11 particles with the logarithmic repulsion −ln r in a periodic 2D cell

11 identical classical particles lie in a periodic cell of area 11, which is a square. They and their images interact by v(r) = −ln r, in a uniform neutralizing background. Enclose e₀, the least value of the energy per particle e.

Bounds, including those on the frustration, are rounded outwards (lower ones down, upper ones up). Gaps come from the printed bounds.

The edges are 3.317, 3.317, and the wave exp(2πik·x) with indices (n₁ n₂) has k² = q/11, where q = n₁² + n₂². Take Ewald's split v = s + w with s = ½E₁(πr²), and let a hat denote the Fourier transform. Then e = b + ½ Σ s(r) + ½ Σ m ŵ(k). The first sum is over a particle's partners and images, averaged over particles, and the second over k ≠ 0, with m = |Σ exp(2πik·x)|²/121. The constant is b = [−ŝ(0) − w(0)]/2 = −0.68049. Both sums are nonnegative, so e₀ ≥ −0.6805.

A Bravais lattice fits if its reciprocal basis has integer indices with determinant ±11. The best found are:
basis | q | first three r (partners) | ½ Σ s | ½ Σ m ŵ | e, at most
(1 3) (3 −2) | 10, 13 | 0.953 (2), 1.087 (2), 1.243 (2) | 0.0112 | 0.0142 | −0.6550
(1 2) (4 −3) | 5, 25 | 0.674 (2), 1.348 (2), 1.508 (2) | 0.056 | 0.084 | −0.540
(1 1) (6 −5) | 2, 61 | 0.426 (2), 0.853 (2), 1.279 (2) | 0.258 | 0.517 | 0.095
(1 0) (0 11) | 1, 121 | 0.302 (2), 0.603 (2), 0.905 (2) | 0.570 | 1.471 | 1.37
None of 304 numerical descents beats the first.

Following Delsarte and Yudin, move a function g(x) = Σ g_k cos(2πk·x)/11 from the first sum to the second. Both stay nonnegative if g lies below s summed over images and g_k ≥ −ŵ(k), and the bound rises by [g₀ − g(0)]/2. Linear programs find g, and Taylor bounds on boxes prove the inequality. Gaps are relative to the 0.0255 between b and the upper bound. Unused waves have g_k = 0, so their ½ Σ m ŵ is dropped, which is listed for the best trial on the same scale. The relaxed (dual) optimum can give an unused wave an impossible m ≤ −0.002, and the first with k² < 5.5 is named.
q up to | waves | lower bound | gap | dropped | violated | seconds
2 | 8 | −0.6781 | 91% | 56% | m(2 0) = −0.57 | 0.09
5 | 20 | −0.6722 | 67% | 56% | m(2 2) = −0.33 | 0.3
10 | 36 | −0.6666 | 45% | 16% | m(4 1) = −0.070 | 0.2
20 | 68 | −0.6587 | 15% | under 0.1% | m(4 3) = −0.022 | 0.1
36 | 112 | −0.6582 | 13% | under 0.1% | m(6 2) = −0.039 | 0.3
53 | 176 | −0.6582 | 13% | under 0.1% | m(7 3) = −0.13 | 0.2
So −0.6582 ≤ e₀ ≤ −0.6550.

Some waves of the best certificate, with m averaged over those related by symmetry (uncertified; 0 means zero within the solvers' tolerance):
indices | number | q | k | ŵ | ŵ + g_k | m, relaxed | m, trial
(1 0) | 4 | 1 | 0.302 | 1.32 | 1.30 | 0 | 0
(1 1) | 4 | 2 | 0.426 | 0.494 | 0.470 | 0 | 0
(2 0) | 4 | 4 | 0.603 | 0.140 | 0.118 | 0 | 0
(2 1) | 8 | 5 | 0.674 | 0.0840 | 0.0600 | 0 | 0
(2 2) | 4 | 8 | 0.853 | 0.0223 | 0.00518 | 0 | 0
(3 0) | 4 | 9 | 0.905 | 0.0149 | 0 | 0.044 | 0
(3 1) | 8 | 10 | 0.953 | 0.0101 | 0 | 0.12 | 0.25
(3 2) | 8 | 13 | 1.087 | 0.00329 | 0 | 0.42 | 0.25
(4 0) | 4 | 16 | 1.206 | 0.00113 | 0 | 0.44 | 0
(4 1) | 8 | 17 | 1.243 | 0.000802 | 0.00075 | 0 | 0.25
(3 3) | 4 | 18 | 1.279 | 0.000569 | 0 | 0.014 | 0
Over all waves, and from unrounded values, the trial's ½ Σ (ŵ + g_k) m is 26% of the gap, with 24% from (4 1), and its pairs' s − g is the rest.

The infinite triangular crystal has e = −0.66056. This cell provably frustrates it, by between 0.0023 and 0.0056 per particle.